A spin glass with local fields on the triangular lattice, repeating every 12 sites

The infinite triangular lattice consists of the integer points (x, y), with metric R² = x² + xy + y². Spins σ = ±1 have H = −Σ J σσ′ − Σ η σ, with bonds on the pairs at R² = 1. The couplings have periods (4,0) and (0,3). Counting x from 0 along each row, the rows y = 0 to 2 of a cell are abcd, efgh, ijkl. Two letters name a bond, which may cross into the next cell. Unless listed, J = 1 and η = 0.

Sample 1: J = −1 on eh; η = −2 on d, i, j, l; η = 2 on b, k.
Sample 2: J = −1 on ab, ah, bc, be, cg, gk, ij, il, jk; η = −1 on d, g, k; η = 1 on f, j; η = −2 on h; η = 2 on a, i.
Sample 3: J = −1 on ah, cd, cl, eh, ij; η = −1 on j; η = −2 on a, i.
Sample 4: J = −1 on ab, ai, cg, dg, di, dl, fg, fi, gh, gk; η = −1 on g, h, l; η = −2 on f, i; η = 2 on a, c.

Bound each sample's ground-state energy per cell, E₀, over all configurations of the infinite lattice.

Per cell, E = −S + 2W, where S is the sum of the strengths |J| and |η|, and W is that sum over the broken (positive) terms. A loop with a negative product of J, or a path [a…b] with a negative product of J and its two end fields, must break one of these terms. If such loops and paths are weighted so that those through each term add to at most its strength, their total weight is at most W. Those tried here repeat no letter, paths have at most 6 terms, and loops must close in the infinite lattice.

Sample 1 has S = 48. Its shortest candidates have 3 terms ([bj], [jk], [kl], aeh, ehl), and the best weights give W ≥ 4. Breaking bj, eh, jk, kl in every cell would pay for these, but gives [bfj] no break. Allowing up to 4 terms (31 candidates) gives 5.
The certificate puts weight 1 on ehl, [bj], [jk], [kl], [bai]. So E₀ ≥ −48 + 2·5 = −38.
Setting σ = −1 on the whole cell breaks eh, b, k (a single letter is a field), so W = 5 and E₀ = −38. The shortest loops and paths proved 80% of W.

Sample 2 has S = 47. Its shortest candidates have 3 terms ([ad], [di], [fg], [gj], [gk], [ij], abj, adh, aeh, aij, bcf, bck, bef, bjk, cdg, cfg, dil, eil, fij, ghk), and the best weights give W ≥ 10. Breaking ab, ah, bf, bk, cg, gh, ij, il, d, g in every cell would pay for these, but gives aebj no break. Allowing up to 4 terms (80 candidates) gives 12.
The certificate puts weight 1 on aeh, abj, bef, cdg, eil, fij, ghk, [di], [gj], bclk, [adh], [fck]. So E₀ ≥ −47 + 2·12 = −23.
Setting σ = −1 only on c, d, e, h, k, l breaks ab, ad, ae, bk, cf, dg, di, ef, ei, gh, ij, g, so W = 12 and E₀ = −23. The shortest loops and paths proved 83% of W. A ground state can break terms with spare strength only at zero density, and here these are ai, dl, fg, hl, jk, a, h, i.

Sample 3 has S = 41. Its shortest candidates have 3 terms ([ij], adh, aij, cdg, ckl, ehl, fij), and the best weights give W ≥ 5.
The certificate puts weight 1 on adh, ckl, cdg, ehl, fij. So E₀ ≥ −41 + 2·5 = −31.
Setting σ = −1 on the whole cell breaks ah, cd, cl, eh, ij, so W = 5 and E₀ = −31. Strength is spare on ab, ae, ai, aj, bc, be, bf, bj, bk, cf, di, dl, ef, ei, fg, gh, gj, gk, hk, il, jk, a, i, j.

Sample 4 has S = 47. Its shortest candidates have 3 terms ([ah], [cf], [cl], [fg], [fi], [gh], abe, abj, aij, cdl, efi, fgj, fij, gjk), and the best weights give W ≥ 8. Breaking ab, ah, ai, cf, cl, fi, gj, g in every cell would pay for these, but gives adij no break. Allowing up to 4 terms (55 candidates) gives 10.
The certificate puts weight 1 on aij, abe, efi, gjk, [cf], [fg], cdlk, [ahl], [cli], [hdi]. So E₀ ≥ −47 + 2·10 = −27.
Setting σ = −1 only on g, i breaks ab, dl, ei, gj, ij, il, f, h, l, so W = 10 and E₀ = −27. The shortest loops and paths proved 80% of W. Strength is spare on ad, bc, bf, bj, bk, cg, dg, eh, el, fj, gh, hk, a.

All this took 2 s.